Sobolev-type inequalities for a quartic potential in two dimensions

(a) A particle in two dimensions has H = −∇² + V with V = 2r⁴ + r² + 2r (ħ²/2m = 1). E₀ is its lowest energy with angular momentum ℓ = 2. Bound E₀ from below by integrals over the classically allowed region.
(b) As in (a), with V = 2r⁴ + r² + 4r.
(c) As in (a), with V = 2r⁴ + r² + 9r.

Bounds are rounded outwards (lower ones down, upper ones up), and integrals are rounded up. Gaps and percentages come from the rounded numbers as printed.

(a) Writing ψ = r²e^(2iθ)f(r) makes f a radial function in 6 dimensions, with ∇²f = f″ + 5f′/r and weight r⁵.

On the line, a well −v binds with energy at most κ², where κ^(2p − 1) = Cₚ∫vᵖ, C₁ = 1/2, C₂ = 3/16 and C₃ = 5/36 (Keller's sharp form of Sobolev's inequality). In the variable ln r, H ≥ μ says that the well r²(μ − V) binds with κ ≤ 2. V increases, so for μ = V(R) it is enough that Cₚ∫r^(2p − 1)(μ − V)ᵖ dr over (0, R) is at most 2^(2p − 1).

With r = Rs, μ − V = a(1 − s⁴) + b(1 − s²) + k(1 − s), where a = 2R⁴, b = R² and k = 2R. Let Iₚ = ∫r^(2p − 1)(μ − V)ᵖ over (0, R).

I₁ = R²(a/3 + b/4 + k/6) = 2R⁶/3 + R⁴/4 + R³/3. At R = 1.25, with each term rounded up, that is at most 2.544 + 0.611 + 0.652 = 3.807, within the allowed 4, so E₀ ≥ 2·1.25⁴ + 1.25² + 2·1.25 = 1145/128 > 8.94.

I₂ = R⁴(a²/12 + 7ab/60 + 13ak/180 + b²/24 + 11bk/210 + k²/60) = R¹²/3 + 7R¹⁰/30 + 13R⁹/45 + R⁸/24 + 11R⁷/105 + R⁶/15. At R = 1.43, with each term rounded up, that is at most 24.38 + 8.35 + 7.23 + 0.73 + 1.29 + 0.58 = 42.56, within the allowed 128/3, so E₀ ≥ 2·1.43⁴ + 1.43² + 2·1.43 > 13.26.

I₃ = R⁶(8a³/315 + 29a²b/560 + 12a²k/385 + ab²/28 + 2609abk/60060 + 41ak²/3080 + b³/120 + 71b²k/4620 + bk²/105 + k³/504) = 64R¹⁸/315 + 29R¹⁶/140 + 96R¹⁵/385 + R¹⁴/14 + 2609R¹³/15015 + 1061R¹²/9240 + 71R¹¹/2310 + 4R¹⁰/105 + R⁹/63. At R = 1.41, with each term rounded up, that is at most 98.6 + 50.6 + 43.2 + 8.8 + 15.2 + 7.1 + 1.4 + 1.2 + 0.4 = 226.5, within the allowed 1152/5, so E₀ ≥ 2·1.41⁴ + 1.41² + 2·1.41 > 12.71.

Upper bound. The mean energy of any trial state is at least E₀. The state f = e^(−a²r²/2) has ⟨rⁿ⁺²⟩/⟨rⁿ⟩ = (n + 6)/(2a²) and ⟨r⟩ = 15√π/(16a), and kinetic energy 3a². So ⟨H⟩ = 3a² + 24/a⁴ + 3/a² + 15√π/(8a), which has a minimum near a = 1.67, and a = 5/3 gives E₀ ≤ 25/3 + 1944/625 + 27/25 + 9√π/8 < 14.52.

So 13.26 ≤ E₀ ≤ 14.52, a gap of 8.7% of the height above the bottom of the well. Numerically (uncertified) E₀ ≈ 14.468. On the same scale the lower bounds 8.94, 13.26 and 12.71 miss it by 38%, 8.3% and 12%, and the upper by 0.36%.

(b) With r = Rs, μ − V = a(1 − s⁴) + b(1 − s²) + k(1 − s), where a = 2R⁴, b = R² and k = 4R.

I₁ = R²(a/3 + b/4 + k/6) = 2R⁶/3 + R⁴/4 + 2R³/3. At R = 1.2, with each term rounded up, that is at most 1.991 + 0.519 + 1.152 = 3.662, within the allowed 4, so E₀ ≥ 2·1.2⁴ + 1.2² + 4·1.2 = 6492/625 > 10.387.

I₂ = R⁴(a²/12 + 7ab/60 + 13ak/180 + b²/24 + 11bk/210 + k²/60) = R¹²/3 + 7R¹⁰/30 + 26R⁹/45 + R⁸/24 + 22R⁷/105 + 4R⁶/15. At R = 1.4, with each term rounded up, that is at most 18.9 + 6.75 + 11.94 + 0.62 + 2.21 + 2.01 = 42.43, within the allowed 128/3, so E₀ ≥ 2·1.4⁴ + 1.4² + 4·1.4 = 9527/625 > 15.243.

I₃ = R⁶(8a³/315 + 29a²b/560 + 12a²k/385 + ab²/28 + 2609abk/60060 + 41ak²/3080 + b³/120 + 71b²k/4620 + bk²/105 + k³/504) = 64R¹⁸/315 + 29R¹⁶/140 + 192R¹⁵/385 + R¹⁴/14 + 5218R¹³/15015 + 4013R¹²/9240 + 71R¹¹/1155 + 16R¹⁰/105 + 8R⁹/63. At R = 1.38, with each term rounded up, that is at most 67 + 35.9 + 62.6 + 6.5 + 22.9 + 20.8 + 2.2 + 3.9 + 2.4 = 224.2, within the allowed 1152/5, so E₀ ≥ 2·1.38⁴ + 1.38² + 4·1.38 > 14.677.

Upper bound. The state f = e^(−a²r²/2) has ⟨rⁿ⁺²⟩/⟨rⁿ⟩ = (n + 6)/(2a²) and ⟨r⟩ = 15√π/(16a), and kinetic energy 3a². So ⟨H⟩ = 3a² + 24/a⁴ + 3/a² + 15√π/(4a), which has a minimum near a = 1.70, and a = 17/10 gives E₀ ≤ 867/100 + 240000/83521 + 300/289 + 75√π/34 < 16.492.

So 15.243 ≤ E₀ ≤ 16.492, a gap of 7.6% of the height above the bottom of the well. Numerically (uncertified) E₀ ≈ 16.4579. On the same scale the lower bounds 10.387, 15.243 and 14.677 miss it by 37%, 7.4% and 11%, and the upper by 0.21%.

(c) With r = Rs, μ − V = a(1 − s⁴) + b(1 − s²) + k(1 − s), where a = 2R⁴, b = R² and k = 9R.

I₁ = R²(a/3 + b/4 + k/6) = 2R⁶/3 + R⁴/4 + 3R³/2. At R = 1.1, with each term rounded up, that is at most 1.182 + 0.367 + 1.997 = 3.546, within the allowed 4, so E₀ ≥ 2·1.1⁴ + 1.1² + 9·1.1 = 70191/5000 > 14.038.

I₂ = R⁴(a²/12 + 7ab/60 + 13ak/180 + b²/24 + 11bk/210 + k²/60) = R¹²/3 + 7R¹⁰/30 + 13R⁹/10 + R⁸/24 + 33R⁷/70 + 27R⁶/20. At R = 1.33, with each term rounded up, that is at most 10.22 + 4.05 + 16.93 + 0.41 + 3.48 + 7.48 = 42.57, within the allowed 128/3, so E₀ ≥ 2·1.33⁴ + 1.33² + 9·1.33 > 19.996.

I₃ = R⁶(8a³/315 + 29a²b/560 + 12a²k/385 + ab²/28 + 2609abk/60060 + 41ak²/3080 + b³/120 + 71b²k/4620 + bk²/105 + k³/504) = 64R¹⁸/315 + 29R¹⁶/140 + 432R¹⁵/385 + R¹⁴/14 + 7827R¹³/10010 + 20003R¹²/9240 + 213R¹¹/1540 + 27R¹⁰/35 + 81R⁹/56. At R = 1.31, with each term rounded up, that is at most 26.3 + 15.6 + 64.5 + 3.2 + 26.2 + 55.3 + 2.7 + 11.5 + 16.5 = 221.8, within the allowed 1152/5, so E₀ ≥ 2·1.31⁴ + 1.31² + 9·1.31 > 19.396.

Upper bound. The state f = e^(−a²r²/2) has ⟨rⁿ⁺²⟩/⟨rⁿ⟩ = (n + 6)/(2a²) and ⟨r⟩ = 15√π/(16a), and kinetic energy 3a². So ⟨H⟩ = 3a² + 24/a⁴ + 3/a² + 135√π/(16a), which has a minimum near a = 1.80, and a = 9/5 gives E₀ ≤ 243/25 + 5000/2187 + 25/27 + 75√π/16 < 21.241.

So 19.996 ≤ E₀ ≤ 21.241, a gap of 5.9% of the height above the bottom of the well. Numerically (uncertified) E₀ ≈ 21.2308. On the same scale the lower bounds 14.038, 19.996 and 19.396 miss it by 34%, 5.8% and 8.6%, and the upper by 0.048%.